Building the Kantorovich potential of three electrons on 11 sites of a face-centred cubic lattice

A finite lattice model has three electrons, at most one per site. With coordinates in units of 1/√2, the sites are A (2,1,0), B (3,2,0), C (2,0,1), D (1,1,1), E (3,1,1), F (0,2,1), G (2,2,1), H (3,3,1), J (1,2,2), K (3,2,2), L (2,2,3). The Coulomb pair energy 36/r is rounded to w = 36, 25, 21, 18, 16 at squared distances r² = 1, 2, 3, 4, 5. The mean occupations are ρ = A 0.3, B 0.1, C 0.1, D 0.5, E 0.3, F 0.4, G 0.2, H 0.1, J 0.3, K 0.4, L 0.3. A plan is a mixture of configurations (lists of occupied sites) with these means, and V is the least mean repulsion of any plan. No quantum state with these occupations has less.

The pair energies are
   B  C  D  E  F  G  H  J  K  L
A 36 36 36 36 21 36 21 21 21 16
B    21 21 36 16 36 36 18 25 16
C       36 36 18 25 16 21 21 18
D          25 36 36 18 36 21 21
E             16 36 25 21 36 21
F                25 16 36 16 18
G                   36 36 36 25
H                      21 36 21
J                         25 36
K                            36

Given any potential u on the sites, call a configuration's repulsion minus its sum of u its net energy. If c is the lowest of the 165 net energies, averaging gives V ≥ c + Σ u_i ρ_i. Start from the Hartree potential Σ_{j≠i} w_ij ρ_j, rounded: u = A 73, B 72, C 76, D 73, E 74, F 62, G 92, H 69, J 79, K 68, L 65. The lowest is BCJ, with c = 60 − 72 − 76 − 79 = −167, so V ≥ −167 + 215.9 = 48.9.

If every lowest configuration has at most k electrons in a set S, but ρ(S) > k, raising u on S by δ gains δ(ρ(S) − k), until a fuller configuration ties. Each step scans many sets for an S with a large gain. It lists the configurations that are lowest, then one that ties with them soonest and its present net energy.
1. S = ABDEFGJKL has ρ = 2.8 but gets 2 from BCJ. AGL has 3 there, at 77 − 73 − 92 − 65 = −153, so δ = 14. Now u = (87, 86, 76, 87, 88, 76, 106, 69, 93, 82, 79), c = −195, V ≥ 60.1.
2. S = DFHK has ρ = 1.4 but gets at most 1 from AGL, AJK, BCJ, BGJ. BDK has 2 there, at 67 − 86 − 87 − 82 = −188, so δ = 7. Now u = (87, 86, 76, 94, 88, 83, 106, 76, 93, 89, 79), c = −202, V ≥ 62.9.
3. S = CDEFHJKL has ρ = 2.4 but gets 2 from AJK, BDK. EFL has 3 there, at 55 − 88 − 83 − 79 = −195, so δ = 7. Now u = (87, 86, 83, 101, 95, 90, 106, 83, 100, 96, 86), c = −216, V ≥ 65.7.
4. S = ACDGH has ρ = 1.2 but gets at most 1 from AJK, BDK, EFL. CFG has 2 there, at 68 − 83 − 90 − 106 = −211, so δ = 5. Now u = (92, 86, 88, 106, 95, 90, 111, 88, 100, 96, 86), c = −221, V ≥ 66.7.
5. S = EFKL has ρ = 1.4 but gets 1 from AJK, BDK, CFG, DEH, DGL. AFK has 2 there, at 58 − 92 − 90 − 96 = −220, so δ = 1. Now u = (92, 86, 88, 106, 96, 91, 111, 88, 100, 97, 87), c = −222, V ≥ 67.1.
6. S = DFJ has ρ = 1.2 but gets 1 from AFK, AJK, BDK, CFG, DEH, DEL, DGL, FGK. DFK has 2 there, at 73 − 106 − 91 − 97 = −221, so δ = 1. Now u = (92, 86, 88, 107, 96, 92, 111, 88, 101, 97, 87), c = −223, V ≥ 67.3.
7. S = BFHJL has ρ = 1.2 but gets 1 from AFK, AJK, BDK, CFG, DEH, DEL, DFK, DGL, DJK, FGK. BDL has 2 there, at 58 − 86 − 107 − 87 = −222, so δ = 1. Now u = (92, 87, 88, 107, 96, 93, 111, 89, 102, 97, 88), c = −224, V ≥ 67.5.
8. S = BEFJ has ρ = 1.1 but gets at most 1 from AFK, AJK, BDK, BDL, CFG, DEH, DEL, DFK, DGL, DHL, DJK, FGK, FGL. DEJ has 2 there, at 82 − 107 − 96 − 102 = −223, so δ = 1. Now u = (92, 88, 88, 107, 97, 94, 111, 89, 103, 97, 88), c = −225, V ≥ 67.6.

The lowest configurations can now be mixed into ρ, and such a plan attains the bound:
probability | configuration | repulsion | sum of u
0.2 | AJK | 21 + 21 + 25 = 67 | 292
0.1 | AFK | 21 + 21 + 16 = 58 | 283
0.1 | BDL | 21 + 16 + 21 = 58 | 283
0.1 | CFG | 18 + 25 + 25 = 68 | 293
0.1 | DEH | 25 + 18 + 25 = 68 | 293
0.1 | DEJ | 25 + 36 + 21 = 82 | 307
0.1 | DEL | 25 + 21 + 21 = 67 | 292
0.1 | DFK | 36 + 21 + 16 = 73 | 298
0.1 | FGL | 25 + 18 + 25 = 68 | 293
Hence V = 0.2·67 + 0.1·58 + 0.1·58 + 0.1·68 + 0.1·68 + 0.1·82 + 0.1·67 + 0.1·73 + 0.1·68 = 67.6, which is 40.04 below the mean field, Σ_{i<j} w_ij ρ_i ρ_j = 107.64. Relative to that 40.04, the gap was 47% initially, 12% after step 2, 2.2% after step 4, 0.75% after step 6 and 0.25% after step 7.